Slowest relaxation of a stirred mixture of 2 species

N particles react by
2A ⇌ A + B, k = 1 forward, 1 back
2A ⇌ 2B, k = 2 forward, 2 back
at rates k·nn′/N, or k·n(n − 1)/N for like reactants. Bound the master equation's least nonzero decay rate Δ, over all compositions, as N → ∞.

All bounds are rounded outwards (lower ones down, upper ones up). The percentage width comes from the printed bounds.

Write dp/dt = −Hp/N. Detailed balance holds at A:B = 1:1, so H is similar to a sum of positive terms hᵢⱼ, one for each pair of particles. Two particles: H = [[6,−1,−4], [−2,1,0], [−4,0,4]] on AA,AB,BB. So a pair term has norm at most 9.275.

Upper bounds. The fractions obey a′ = −5a² + ab + 4b², b′ = 5a² − ab − 4b². Near an equilibrium, linear observables are eigenfunctions up to an error of order 1/√N, so each nonzero eigenvalue x of the linearized dynamics is at least Δ. Its matrix is minus the Jacobian. For example, by composition A:B,
1:1 has [[9,−9], [−9,9]]/2, x(x − 9) = 0, so Δ ≤ 9.

Lower bounds. H² sums products of pair terms that coincide (≥ 0), share one particle (T) or are disjoint (R ≥ 0). If T + tR ≥ κH for n particles and some fixed t, averaging over the n-subsets of N particles gives T + tR(n − 3)/(N − 3) ≥ κH(N − 2)/(n − 2). For large N the left side is at most H², so Δ ≥ κ/(n − 2). For n = 3, κ is the least generalized eigenvalue away from the zero mode. On the class of connected states on which H acts:
AAA,AAB,ABB,BBB: H = [[18,−2,−4,0], [−6,8,−2,−12], [−12,−2,6,0], [0,−4,0,12]], T = [[222,−30,−52,24], [−90,68,2,−120], [−156,2,50,0], [24,−40,0,96]], 5κ³ − 122κ² + 881κ − 1792 = 0, κ = 3.447
So Δ ≥ 3.44.
For n = 4, t = 1, κ is the least generalized eigenvalue away from the zero mode. On the class of connected states on which H acts:
AAAA,AAAB,AABB,ABBB,BBBB: H = [[36,−3,−4,0,0], [−12,21,−4,−12,0], [−24,−6,14,−3,−24], [0,−12,−2,15,0], [0,0,−4,0,24]], T + R = [[1104,−126,−148,48,96], [−504,474,−48,−300,96], [−888,−72,320,−18,−672], [192,−300,−12,270,0], [96,24,−112,0,480]], 26κ⁴ − 2133κ³ + 61608κ² − 733604κ + 2968656 = 0, κ = 8.621
So Δ ≥ 4.31.

Lower bounds on Δ as n grows. Knabe's version uses only the n-particle gap ε and the pair term's norm, and the other columns are κ/(n − 2):
n | largest matrix | gap ε of H ≥ | Knabe (ε − 9.275)/(n − 2) | t = 0 | t = 1 | t = 100 | seconds
3 | 4 | 5.173 | none | 3.44 | 3.44 | 3.44 | 0.01
4 | 5 | 10.34 | 0.5325 | 3.44 | 4.31 | 8.9952 | 0.01
5 | 6 | 17.24 | 2.655 | 3.44 | 5.17 | 8.9977 | 0.01
7 | 8 | 36.21 | 5.387 | 3.44 | 6.89 | 8.9988 | 0.01
10 | 11 | 77.6 | 8.54 | 3.44 | 8.938 | 8.99936 | 0.01
15 | 16 | 125.7 | 8.95 | 3.44 | 8.963 | 8.99962 | 0.01
25 | 26 | 215.7 | 8.97 | 3.44 | 8.980 | 8.99979 | 0.02

So 8.99979 ≤ Δ ≤ 9, a width of 0.0023% of the upper bound. A worst state (uncertified) at n = 25, t = 100 has mean composition 50:50%, against 50:50% for the best equilibrium above.